Anticommutation bounds for the Kitaev model in a field on a truncated tetrahedron

With Pauli matrices X, Y, Z on 12 sites, H is the sum of
−XᵢXⱼ on i–j = 1–11, 2–4, 3–9, 5–7, 6–12, 8–10
−3YᵢYⱼ on i–j = 1–12, 2–3, 4–5, 6–7, 8–9, 10–11
−ZᵢZⱼ on i–j = 1–2, 3–4, 5–6, 7–8, 9–10, 11–12
−Zᵢ on every site
Bound its lowest eigenvalue E₀.

Bounds, including those on the stars' eigenvalues, are rounded outwards (lower ones down, upper ones up). Percentages come from the printed bounds.

The 30 terms alone give E₀ ≥ −24×1 − 6×3 = −42. If strings P anticommute in pairs, (Σ cP)² = Σ c². Split H into such groups, and add up their minima:
  −X₁X₁₁ − 3Y₁₀Y₁₁ − Z₁₁ ≥ −√11
  −X₂X₄ − 3Y₄Y₅ − Z₄ ≥ −√11
  −X₃X₉ − 3Y₂Y₃ − Z₃Z₄ ≥ −√11
  −X₅X₇ − 3Y₆Y₇ − Z₇ ≥ −√11
  −X₆X₁₂ − 3Y₁Y₁₂ − Z₁₂ ≥ −√11
  −X₈X₁₀ − 3Y₈Y₉ − Z₈ ≥ −√11
  the 12 terms left, one by one, ≥ −12
So E₀ ≥ −6×√11 − 12×1 ≥ −31.900.

Halving some terms between two groups does better:
  −0.5X₁X₁₁ − 1.5Y₁Y₁₂ − Z₁Z₂ ≥ −√3.5
  −0.5X₁X₁₁ − 1.5Y₁₀Y₁₁ − Z₁₁Z₁₂ ≥ −√3.5
  −0.5X₂X₄ − 1.5Y₂Y₃ − Z₂ ≥ −√3.5
  −0.5X₂X₄ − 1.5Y₄Y₅ − Z₄ ≥ −√3.5
  −0.5X₃X₉ − 1.5Y₂Y₃ − Z₃Z₄ ≥ −√3.5
  −0.5X₃X₉ − 1.5Y₈Y₉ − Z₉Z₁₀ ≥ −√3.5
  −0.5X₅X₇ − 1.5Y₄Y₅ − Z₅Z₆ ≥ −√3.5
  −0.5X₅X₇ − 1.5Y₆Y₇ − Z₇ ≥ −√3.5
  −0.5X₆X₁₂ − 1.5Y₁Y₁₂ − Z₁₂ ≥ −√3.5
  −0.5X₆X₁₂ − 1.5Y₆Y₇ − Z₆ ≥ −√3.5
  −0.5X₈X₁₀ − 1.5Y₈Y₉ − Z₇Z₈ ≥ −√3.5
  −0.5X₈X₁₀ − 1.5Y₁₀Y₁₁ − Z₁₀ ≥ −√3.5
  the 6 terms left, one by one, ≥ −6
So E₀ ≥ −12×√3.5 − 6×1 ≥ −28.450.

Or split H into stars, each with the field on a site and half of each of its bonds. Their lowest eigenvalues are at least −2.18 for {1…12}, so E₀ ≥ −26.16.

From above, take a stabilizer state with Z₁ = Z₂ = Z₃ = Z₄ = Z₅ = Z₆ = Z₇ = Z₈ = Z₉ = Z₁₀ = Z₁₁ = Z₁₂ = +1. Then Z₁Z₂ = Z₁·Z₂ = +1, Z₃Z₄ = Z₃·Z₄ = +1, Z₅Z₆ = Z₅·Z₆ = +1, Z₇Z₈ = Z₇·Z₈ = +1, Z₉Z₁₀ = Z₉·Z₁₀ = +1 and Z₁₁Z₁₂ = Z₁₁·Z₁₂ = +1. The other 12 terms average 0, as each anticommutes with one of these (X₁X₁₁ with Z₁, X₂X₄ with Z₂, X₃X₉ with Z₃, X₅X₇ with Z₅, X₆X₁₂ with Z₆, X₈X₁₀ with Z₈, Y₁Y₁₂ with Z₁, Y₂Y₃ with Z₂, …). So E₀ ≤ −18×1 = −18.

A Lanczos vector on 4096 states certifies E₀ ≤ −24.85507. Relative to that upper bound, the groups are 14% off, the stars 5.3% and the stabilizer state 28%. A moment bound minimizes ⟨H⟩ requiring only ⟨O†O⟩ ≥ 0, for O in the span of 1 and:
  the 36 single Paulis (66 moments after symmetry): E₀ ≥ −30.001, 21% off
  the 30 terms, knowing only which anticommute (Lovász): E₀ ≥ −26.154, 5.2% off
  the terms, with their true products (109 moments): E₀ ≥ −25.234, 1.5% off
  + all strings on a site or bond (1000 moments, 1 s): E₀ ≥ −24.883, 0.11% off
  + products of touching terms (1304 moments, 2 s): E₀ ≥ −24.8638, 0.035% off

Uncertified means of each type of term:
term | Lovász | last relaxation | a ground state
XX | 0.229 | 0.171 | 0.168
YY | 0.688 | 0.638 | 0.638
ZZ | 0.688 | 0.576 | 0.575
Z | 0.688 | 0.740 | 0.742